Solvable potentials from below for a cosh-type well on the line

(a) A particle on the line has H = −d²/dx² + V with V = cosh⁴x + 6 sech²x − 16 sech⁴x (ħ²/2m = 1). E₀ < E₁ < … are its levels among even states. Bound the first levels from below, each by its own solvable potential, and enclose the spacing E₁ − E₀.
(b) As in (a), with V = cosh⁴x + 10 sech²x − 16 sech⁴x.

Bounds are rounded outwards (lower ones down, upper ones up). Percentages and bounds on E₁ − E₀ come from the rounded numbers as printed.

(a) Put y = sech²x ∈ (0, 1], so that y′ = −2y tanh x, tanh²x = 1 − y and V = 1/y² + 6y − 16y².

By the min–max principle, V ≥ V₀ + C everywhere puts each level at least C above the matching level of V₀. The best V₀ can differ for each n.

Level n = 0. The Pöschl–Teller potential V₀ = −594y/25 has levels eₙ = −(22/5 − 2n)² for n < 11/5, and a continuum from 0. Since
  y²(V − V₀ − 369/25) = 1 − 369y²/25 + 744y³/25 − 16y⁴ = (1 − y)[16y(y − 11/20)² + (96/25)(y − 1/2)² + 1/25] ≥ 0
min–max gives E₀ ≥ −484/25 + 369/25 = −23/5.

Level n = 1. The Pöschl–Teller potential V₀ = −30y has levels eₙ = −(5 − 2n)² for n < 5/2, and a continuum from 0. Since
  y²(V − V₀ − 71/4) = 1 − 71y²/4 + 36y³ − 16y⁴ = y(y − 1/2)²(20 − 16y) + (25/4)(y − 2/5)² ≥ 0
min–max gives E₁ ≥ −9 + 71/4 = 35/4.

Level n = 2. The Pöschl–Teller potential V₀ = −56y has levels eₙ = −(7 − 2n)² for n < 7/2, and a continuum from 0. Since
  y²(V − V₀ − 247/9) = 1 − 247y²/9 + 62y³ − 16y⁴ = (y − 1/3)²[y(154/3 − 16y) + 77/9] + 4/81 ≥ 0
min–max gives E₂ ≥ −9 + 247/9 = 166/9.

Upper bounds. The eigenvalues of H on any two-dimensional subspace, its Ritz values, lie above E₀ and E₁ in turn. Take φ = sech⁴x and the orthogonal χ = (y − 8/9)φ. Matrix elements are taken as (g, Hh) = ∫(g′h′ + Vgh). Averaging over the normalized φ², ⟨yⁿ⁺¹⟩/⟨yⁿ⟩ = 2(n + 4)/(2n + 9), so ⟨1/y²⟩ = 35/24, ⟨1/y⟩ = 7/6, ⟨y⟩ = 8/9, ⟨y²⟩ = 80/99, ⟨y³⟩ = 320/429 and ⟨y⁴⟩ = 896/1287. Then
  (φ, Hφ) = ⟨1/y² + 16 − 10y − 16y²⟩ = 35/24 + 16 − 80/9 − 1280/99 = −1151/264
  (φ, Hχ) = ⟨−8/(9y²) + 1/y − 128/9 + 296y/9 − 34y²/9 − 16y³⟩ = −35/27 + 7/6 − 128/9 + 2368/81 − 2720/891 − 5120/429 = −809/7722
  (χ, Hχ) = ⟨64/(81y²) − 16/(9y) + 1105/81 − 4096y/81 + 4484y²/81 − 14y³/9 − 16y⁴⟩ = 280/243 − 56/27 + 1105/81 − 32768/729 + 358720/8019 − 4480/3861 − 14336/1287 = 7133/34749
  ‖χ‖² = ⟨64/81 − 16y/9 + y²⟩ = 64/81 − 128/81 + 80/99 = 16/891
The Ritz values solve (E + 1151/264)(E − 7133/624) = 654481/1070784, so E₀ ≤ 16179/4576 − √((108389/13728)² + 654481/1070784) < −4.39 and E₁ ≤ 16179/4576 + √((108389/13728)² + 654481/1070784) < 11.47.

So −4.60 ≤ E₀ ≤ −4.39 and 8.75 ≤ E₁ ≤ 11.47, which gives 13.14 ≤ E₁ − E₀ ≤ 16.07. Numerically (not certified) the levels are −4.410, 10.805 and 27.049, so the lower bounds −4.60, 8.75 and 18.44 miss by 1.2%, 14% and 57% of the first spacing.

(b) Put y = sech²x ∈ (0, 1], so that y′ = −2y tanh x, tanh²x = 1 − y and V = 1/y² + 10y − 16y².

Level n = 0. The Pöschl–Teller potential V₀ = −31641y/1600 has levels eₙ = −(159/40 − 2n)² for n < 159/80, and a continuum from 0. Since
  y²(V − V₀ − 591/40) = 1 − 591y²/40 + 47641y³/1600 − 16y⁴ = (1 − y)[16y(y − 11/20)² + (6119/1600)(y − 1/2)² + (277/6400 − 13y/800)] + 1/1600 ≥ 0
min–max gives E₀ ≥ −25281/1600 + 591/40 = −1641/1600.

Level n = 1. The Pöschl–Teller potential V₀ = −20y has levels eₙ = −(4 − 2n)² for n < 2, and a continuum from 0. Since
  y²(V − V₀ − 119/8) = 1 − 119y²/8 + 30y³ − 16y⁴ = (y − 1/2)²(1 − y)(2 + 16y) + (9/8)(y − 2/3)² ≥ 0
min–max gives E₁ ≥ −4 + 119/8 = 87/8.

Level n = 2. The Pöschl–Teller potential V₀ = −42y has levels eₙ = −(6 − 2n)² for n < 3, and a continuum from 0. Since
  y²(V − V₀ − 73/3) = 1 − 73y²/3 + 52y³ − 16y⁴ = (y − 3/8)²[y(40 − 16y) + 5/3] + (25/4)(y − 7/20)² ≥ 0
min–max gives E₂ ≥ −4 + 73/3 = 61/3.

Upper bounds. Take φ = sech⁴x and the orthogonal χ = (y − 8/9)φ. Averaging over the normalized φ², ⟨yⁿ⁺¹⟩/⟨yⁿ⟩ = 2(n + 4)/(2n + 9), so ⟨1/y²⟩ = 35/24, ⟨1/y⟩ = 7/6, ⟨y⟩ = 8/9, ⟨y²⟩ = 80/99, ⟨y³⟩ = 320/429 and ⟨y⁴⟩ = 896/1287. Then
  (φ, Hφ) = ⟨1/y² + 16 − 6y − 16y²⟩ = 35/24 + 16 − 16/3 − 1280/99 = −637/792
  (φ, Hχ) = ⟨−8/(9y²) + 1/y − 128/9 + 88y/3 + 2y²/9 − 16y³⟩ = −35/27 + 7/6 − 128/9 + 704/27 + 160/891 − 5120/429 = −763/23166
  (χ, Hχ) = ⟨64/(81y²) − 16/(9y) + 1105/81 − 1280y/27 + 3908y²/81 + 22y³/9 − 16y⁴⟩ = 280/243 − 56/27 + 1105/81 − 10240/243 + 312640/8019 + 640/351 − 14336/1287 = 26263/104247
  ‖χ‖² = ⟨64/81 − 16y/9 + y²⟩ = 64/81 − 128/81 + 80/99 = 16/891
The Ritz values solve (E + 637/792)(E − 26263/1872) = 582169/9637056, so E₀ ≤ 30259/4576 − √((305455/41184)² + 582169/9637056) < −0.80 and E₁ ≤ 30259/4576 + √((305455/41184)² + 582169/9637056) < 14.04.

So −1.03 ≤ E₀ ≤ −0.80 and 10.87 ≤ E₁ ≤ 14.04, which gives 11.67 ≤ E₁ − E₀ ≤ 15.07. Numerically (not certified) the levels are −0.824, 13.176 and 29.143, so the lower bounds −1.03, 10.87 and 20.33 miss by 1.5%, 16% and 63% of the first spacing.